The one-dimensional soft-Coulomb model of H₄

Four electrons on a continuous line repel by w(r) = 1/√(r² + 0.5625), in atomic units. Fixed nuclei of charges 1, 1, 1 and 1 at x = −3.75, −1.25, 1.25 and 3.75 attract each with v(x) = −1/√((x + 3.75)² + 0.5625) − 1/√((x + 1.25)² + 0.5625) − 1/√((x − 1.25)² + 0.5625) − 1/√((x − 3.75)² + 0.5625). E is the lowest singlet, and E′ the lowest triplet. Nuclear repulsion is not included.

Bounds, including those on v and orbital energies, are rounded outwards (lower ones down, upper ones up). Gaps come from the printed numbers.

Cutting the line at ±13 with Neumann conditions can only lower E, and v ≥ −0.323 outside. With one, two, three or four electrons out there, their repulsion dropped and the rest bounded as below, the energy is at least −4.576 − 0.323 = −4.899, −3.527 − 2 × 0.323 = −4.173, −2.000 − 3 × 0.323 = −2.969 or −4 × 0.323 = −1.292. So a lower bound for |x| < 13 holds on the whole line, up to −4.899.

At the nuclei, v(1.25) = −1/√25.5625 − 1/√6.8125 − 4/3 − 1/√6.8125 = −2.297 and v(3.75) = −1/√56.8125 − 1/√25.5625 − 1/√6.8125 − 4/3 = −2.047. Inside the cuts, orbitals 1 to 6 have energies of at least −2.000, −1.802, −1.565, −1.368, −0.954, −0.723. Dropping w gives E ≥ −2 × 2.000 − 2 × 1.802 = −7.604.

A preliminary trial state gives E ≤ −5.18. Bazley's inequality w ≥ P[P(w + c)⁻¹P]⁻¹P − c holds for any projection P and shift c > 0. If P keeps the orbital products with energy under the cutoff −5.18 + 6c, all others stay at or above −5.18, and a finite matrix gives the bound. Projected singly, the pairs in the orbitals (1,1,2,2), even or odd under exchange, would trade means for harmonic means:
pair | number | ⟨w⟩ | 1/⟨1/(w + 0.02)⟩ − 0.02
(1,1) even | 1 | 0.674 | 0.501
(1,2) odd | 3 | 0.530 − 0.194 ≈ 0.336 | 0.284
(1,2) even | 1 | 0.530 + 0.194 ≈ 0.724 | 0.546
(2,2) even | 1 | 0.529 | 0.328
First order is about −7.604 + 0.674 + 3 × 0.336 + 0.724 + 0.529 ≈ −4.669. The cutoff −5.06 keeps 203 singlets and gives −5.220. The best trial state's main configurations in the first eight orbitals have these uncertified weights.
orbitals | energy | in that matrix's lowest state | in the best trial state
(1,1,2,2) | −2 × 2.000 − 2 × 1.802 = −7.604 | 0.4157 | 0.4026
(1,1,2,4) | −2 × 2.000 − 1.802 − 1.368 = −7.170 | 0.1887 | 0.1874
(1,2,2,3) | −2.000 − 2 × 1.802 − 1.565 = −7.169 | 0.1845 | 0.1821
(1,1,3,3) | −2 × 2.000 − 2 × 1.565 = −7.130 | 0.0713 | 0.0731
(1,2,3,4) | −2.000 − 1.802 − 1.565 − 1.368 = −6.735 | 0.0305 | 0.0311
(1,1,2,6) | −2 × 2.000 − 1.802 − 0.723 = −6.525 | 0.0192 | 0.0199
(1,2,2,5) | −2.000 − 2 × 1.802 − 0.954 = −6.558 | 0.0156 | 0.0160
all others | – | 0.0745 | 0.0878

Rayleigh–Ritz with walls at ±13 gives upper bounds, and gaps are relative to w's effect, 2.40.
c | cutoff | Neumann states | lower | upper | gap | time
0.02 | −5.06 | 203 | −5.220 | −5.199 | 0.88% | 0.14 s
0.15 | −4.28 | 555 | −5.2118 | −5.2042 | 0.32% | 0.24 s
0.3 | −3.38 | 1361 | −5.2090 | −5.2053 | 0.15% | 1.3 s
So −5.2090 ≤ E ≤ −5.2053. Removing electrons in turn (the least spin is lowest, by Lieb–Mattis) leaves H₄⁺ in [−4.5746, −4.5731], costing 0.6307 to 0.6359, then H₄²⁺ in [−3.52628, −3.52627], costing 1.04682 to 1.04833, then H₄³⁺ in [−1.99922, −1.99921], costing 1.52705 to 1.52707.

The same method encloses the other state.
state | bound without w (inside the cuts) | main orbitals and weight | lower | upper | minus E
lowest triplet | −7.367 | (1,1,2,3), 54% | −5.1386 | −5.1322 | [0.0667, 0.0768]

Moving the four nuclei gives:
spacings | nuclear repulsion | that plus E | E′ − E
1.5, 1.5, 1.5 | 3w(1.5) + 2w(3) + w(4.5) = 2.6548 | [−3.676, −3.661] | [0.207, 0.237]
2, 2, 2 | 3w(2) + 2w(4) + w(6) = 2.0613 | [−3.6259, −3.6164] | [0.1207, 0.1442]
2.5, 2.5, 2.5 | 3w(2.5) + 2w(5) + w(7.5) = 1.67764 | [−3.5314, −3.5276] | [0.0667, 0.0768]
3, 3, 3 | 3w(3) + 2w(6) + w(9) = 1.4116 | [−3.4607, −3.4565] | [0.0299, 0.0409]
4, 4, 4 | 3w(4) + 2w(8) + w(12) = 1.0692 | [−3.4021, −3.4006] | [0.0048, 0.0082]
The total rises at each step outwards.